Ising sawtooth chain, with J₁, J₂, J₃, J₄ and h

Each cell of an infinite sawtooth chain has spins a and b, each ±1. A prime marks a spin of the previous cell, and a double prime one of the cell before that. The energy is the sum over cells of w = J₁aa′ + J₂(ab + ab′) + J₃bb′ + J₄aa″ − h(a + b). Bound the least energy per cell, E₀, over all sequences, for (J₁, J₂, J₃, J₄, h) = (−1, −2, 2, 2, 1), (3, 8, 4, 4, 2) and (3, 1, 2, 2, 1).

Write a cell (a, b) as U = ++, X = +−, Y = −+ or D = −−. A sequence is a walk v → v′ on 16 states, the last two cells, and w(x) is the cost of appending x. For any function u, u(v′) − u(v) telescopes, so E₀ ≥ min [w + u(v′) − u(v)] over all steps. Any cycle's mean cost is an upper bound, and the best u reaches the minimum mean cycle.

For (−1, −2, 2, 2, 1), no step is cheaper than appending U to YU, so E₀ ≥ −1 − 4 + 2 − 2 − 2 = −7. Howard's policy iteration chooses one step p from each state, at first the cheapest. It keeps the best cycle, reroutes the states that miss it, and solves u(v) = w − (cycle mean) + u(v′) along p. The next round takes the steps of least w + u(v′). The table gives each round's p, after rerouting, and its u.

v | w(U) | w(X) | w(Y) | w(D) | p₁ | u₁ | p₂ | u₂
UU | −3 | −1 | 5 | −1 | U | 0 | D | 0
UX | −3 | 7 | −3 | −1 | U | 0 | Y | 0
UY | −1 | 1 | 3 | −3 | D | −6 | D | −3/2
UD | −1 | 9 | −5 | −3 | Y | −8 | Y | −7/2
XU | −3 | −1 | 5 | −1 | U | 0 | D | 0
XX | −3 | 7 | −3 | −1 | U | 0 | Y | 0
XY | −1 | 1 | 3 | −3 | D | −6 | D | −3/2
XD | −1 | 9 | −5 | −3 | Y | −8 | Y | −7/2
YU | −7 | −5 | 9 | 3 | U | −4 | U | −5/2
YX | −7 | 3 | 1 | 3 | U | −4 | U | −5/2
YY | −5 | −3 | 7 | 1 | U | −6 | U | −3
YD | −5 | 5 | −1 | 1 | U | −6 | U | −3
DU | −7 | −5 | 9 | 3 | U | −4 | U | −5/2
DX | −7 | 3 | 1 | 3 | U | −4 | U | −5/2
DY | −5 | −3 | 7 | 1 | U | −6 | U | −3
DD | −5 | 5 | −1 | 1 | U | −6 | U | −3

Gaps are relative to the full range of the energy per cell, from the minimum to the maximum mean cycle, 23/2.
Round 1: repeating (U) gives E₀ ≤ −3. A worst step, UU → UD, gives E₀ ≥ −1 − 8 = −9, a gap of 52%.
Round 2: repeating (DYUU) gives E₀ ≤ −9/2. Take u = u₂. Then no excess Δ = w + u(v′) − u(v) + 9/2 is negative:

v | u | Δ(U) | Δ(X) | Δ(Y) | Δ(D)
UU | 0 | 3/2 | 7/2 | 8 | 0
UX | 0 | 3/2 | 23/2 | 0 | 0
UY | −3/2 | 5/2 | 9/2 | 6 | 0
UD | −7/2 | 9/2 | 29/2 | 0 | 2
XU | 0 | 3/2 | 7/2 | 8 | 0
XX | 0 | 3/2 | 23/2 | 0 | 0
XY | −3/2 | 5/2 | 9/2 | 6 | 0
XD | −7/2 | 9/2 | 29/2 | 0 | 2
YU | −5/2 | 0 | 2 | 29/2 | 13/2
YX | −5/2 | 0 | 10 | 13/2 | 13/2
YY | −3 | 0 | 2 | 23/2 | 11/2
YD | −3 | 0 | 10 | 7/2 | 11/2
DU | −5/2 | 0 | 2 | 29/2 | 13/2
DX | −5/2 | 0 | 10 | 13/2 | 13/2
DY | −3 | 0 | 2 | 23/2 | 11/2
DD | −3 | 0 | 10 | 7/2 | 11/2

Δ vanishes along DY → YU → UU → UD → DY, which repeats (UUDY), so E₀ = (2J₂ − 2J₄ − h)/2 = −9/2. No other cycle ties. A cheapest fault, …(UUDY) UUUDY (UUDY)…, pays 3/2 on UU → UU. Now vary J₂ alone. As E₀ is concave, certificates at the crossings and limits (not shown) prove the whole table.

a ground state | E₀ | range
(U) | 1 + 2J₂ | J₂ ≤ −7/2
(UUDY) | (2J₂ − 5)/2 | −7/2 ≤ J₂ ≤ −3/2
(UXYD) | −4 | −3/2 ≤ J₂ ≤ 3/2
(UYYX) | (−5 − 2J₂)/2 | 3/2 ≤ J₂ ≤ 11/2
(X) | 3 − 2J₂ | J₂ ≥ 11/2

For (3, 8, 4, 4, 2), no step is cheaper than appending Y to UU, so E₀ ≥ −3 − 16 + 4 − 4 = −19.

v | w(U) | w(X) | w(Y) | w(D) | p₁ | u₁ | p₂ | u₂
UU | 23 | 3 | −19 | −7 | Y | −8 | Y | −6
UX | −1 | −5 | −11 | 17 | Y | 0 | Y | 2
UY | 17 | −3 | −13 | −1 | Y | −1 | Y | 0
UD | −7 | −11 | −5 | 23 | X | 0 | X | 0
XU | 23 | 3 | −19 | −7 | Y | −8 | Y | −6
XX | −1 | −5 | −11 | 17 | Y | 0 | Y | 2
XY | 17 | −3 | −13 | −1 | Y | −1 | Y | 0
XD | −7 | −11 | −5 | 23 | X | 0 | X | 0
YU | 15 | −5 | −11 | 1 | Y | 0 | Y | 2
YX | −9 | −13 | −3 | 25 | X | −1 | U | −2
YY | 9 | −11 | −5 | 7 | X | 0 | X | 0
YD | −15 | −19 | 3 | 31 | X | −8 | X | −8
DU | 15 | −5 | −11 | 1 | Y | 0 | Y | 2
DX | −9 | −13 | −3 | 25 | X | −1 | U | −2
DY | 9 | −11 | −5 | 7 | X | 0 | X | 0
DD | −15 | −19 | 3 | 31 | X | −8 | X | −8

Gaps are relative to the full range, 44.
Round 1: repeating (YYXX) gives E₀ ≤ −12. A worst step, YX → XU, gives E₀ ≥ −9 − 8 + 1 = −16, a gap of 9.1%.
Round 2: repeating (YXUY) gives E₀ ≤ −13. Take u = u₂. Then no excess Δ = w + u(v′) − u(v) + 13 is negative:

v | u | Δ(U) | Δ(X) | Δ(Y) | Δ(D)
UU | −6 | 36 | 24 | 0 | 12
UX | 2 | 4 | 8 | 0 | 28
UY | 0 | 32 | 8 | 0 | 4
UD | 0 | 8 | 0 | 8 | 28
XU | −6 | 36 | 24 | 0 | 12
XX | 2 | 4 | 8 | 0 | 28
XY | 0 | 32 | 8 | 0 | 4
XD | 0 | 8 | 0 | 8 | 28
YU | 2 | 20 | 8 | 0 | 12
YX | −2 | 0 | 4 | 12 | 40
YY | 0 | 24 | 0 | 8 | 12
YD | −8 | 8 | 0 | 24 | 44
DU | 2 | 20 | 8 | 0 | 12
DX | −2 | 0 | 4 | 12 | 40
DY | 0 | 24 | 0 | 8 | 12
DD | −8 | 8 | 0 | 24 | 44

Δ vanishes along YX → XU → UY → YY → YX, which repeats (UYYX), so E₀ = (−2J₂ − 2J₄ − h)/2 = −13. No other cycle ties. A cheapest fault, …(UYYX) XYYX (UYYX)…, pays 4 on YX → XX. Now vary h ≥ 0 alone.

a ground state | E₀ | range
(UYYX) | (−24 − h)/2 | 0 ≤ h ≤ 18
(UYX) | (−27 − 2h)/3 | 18 ≤ h ≤ 24
(UUY) | (21 − 4h)/3 | 24 ≤ h ≤ 30
(U) | 27 − 2h | h ≥ 30

For (3, 1, 2, 2, 1), no step is cheaper than appending U to YD, so E₀ ≥ −3 − 2 − 2 − 2 = −9.

v | w(U) | w(X) | w(Y) | w(D) | p₁ | u₁ | p₂ | u₂
UU | 7 | 3 | −5 | −5 | Y | −4/3 | D | 1
UX | 1 | 5 | −7 | 1 | Y | −10/3 | Y | 0
UY | 1 | −3 | 1 | 1 | X | 0 | D | 3
UD | −5 | −1 | −1 | 7 | U | −2 | U | 2
XU | 7 | 3 | −5 | −5 | Y | −4/3 | D | 1
XX | 1 | 5 | −7 | 1 | Y | −10/3 | Y | 0
XY | 1 | −3 | 1 | 1 | X | 0 | D | 3
XD | −5 | −1 | −1 | 7 | U | −2 | U | 2
YU | 3 | −1 | −1 | −1 | X | −2/3 | X | 3
YX | −3 | 1 | −3 | 5 | U | −2/3 | U | 2
YY | −3 | −7 | 5 | 5 | X | −4 | X | −1
YD | −9 | −5 | 3 | 11 | U | −6 | U | −2
DU | 3 | −1 | −1 | −1 | X | −2/3 | X | 3
DX | −3 | 1 | −3 | 5 | U | −2/3 | U | 2
DY | −3 | −7 | 5 | 5 | X | −4 | X | −1
DD | −9 | −5 | 3 | 11 | U | −6 | U | −2

Gaps are relative to the full range, 15.
Round 1: repeating (XUY) gives E₀ ≤ −11/3. A worst step, UU → UD, gives E₀ ≥ −5 − 2 + 4/3 = −17/3, a gap of 13%.
Round 2: repeating (YDUX) gives E₀ ≤ −4. Take u = u₂. Then no excess Δ = w + u(v′) − u(v) + 4 is negative:

v | u | Δ(U) | Δ(X) | Δ(Y) | Δ(D)
UU | 1 | 11 | 6 | 1 | 0
UX | 0 | 6 | 9 | 0 | 7
UY | 3 | 5 | 0 | 1 | 0
UD | 2 | 0 | 3 | 0 | 7
XU | 1 | 11 | 6 | 1 | 0
XX | 0 | 6 | 9 | 0 | 7
XY | 3 | 5 | 0 | 1 | 0
XD | 2 | 0 | 3 | 0 | 7
YU | 3 | 5 | 0 | 3 | 2
YX | 2 | 0 | 3 | 2 | 9
YY | −1 | 5 | 0 | 9 | 8
YD | −2 | 0 | 3 | 8 | 15
DU | 3 | 5 | 0 | 3 | 2
DX | 2 | 0 | 3 | 2 | 9
DY | −1 | 5 | 0 | 9 | 8
DD | −2 | 0 | 3 | 8 | 15

Δ vanishes along YD → DU → UX → XY → YD, which repeats (UXYD), so E₀ = −J₃ − J₄ = −4. Other cycles, such as (UDYX) and (UXYXUD), have no excess either. In all, 10 steps on 8 states lie on such cycles. The largest eigenvalue of their adjacency matrix is the root 1.2207 of x⁴ − x − 1, whose logarithm, 0.199, is the residual entropy per cell. Now vary h ≥ 0 alone.

a ground state | E₀ | range
(UXYD) | −4 | 0 ≤ h ≤ 1
(UXYXUD) | (−11 − h)/3 | 1 ≤ h ≤ 2
(UYX) | (−9 − 2h)/3 | 2 ≤ h ≤ 6
(UUY) | (3 − 4h)/3 | 6 ≤ h ≤ 12
(U) | 9 − 2h | h ≥ 12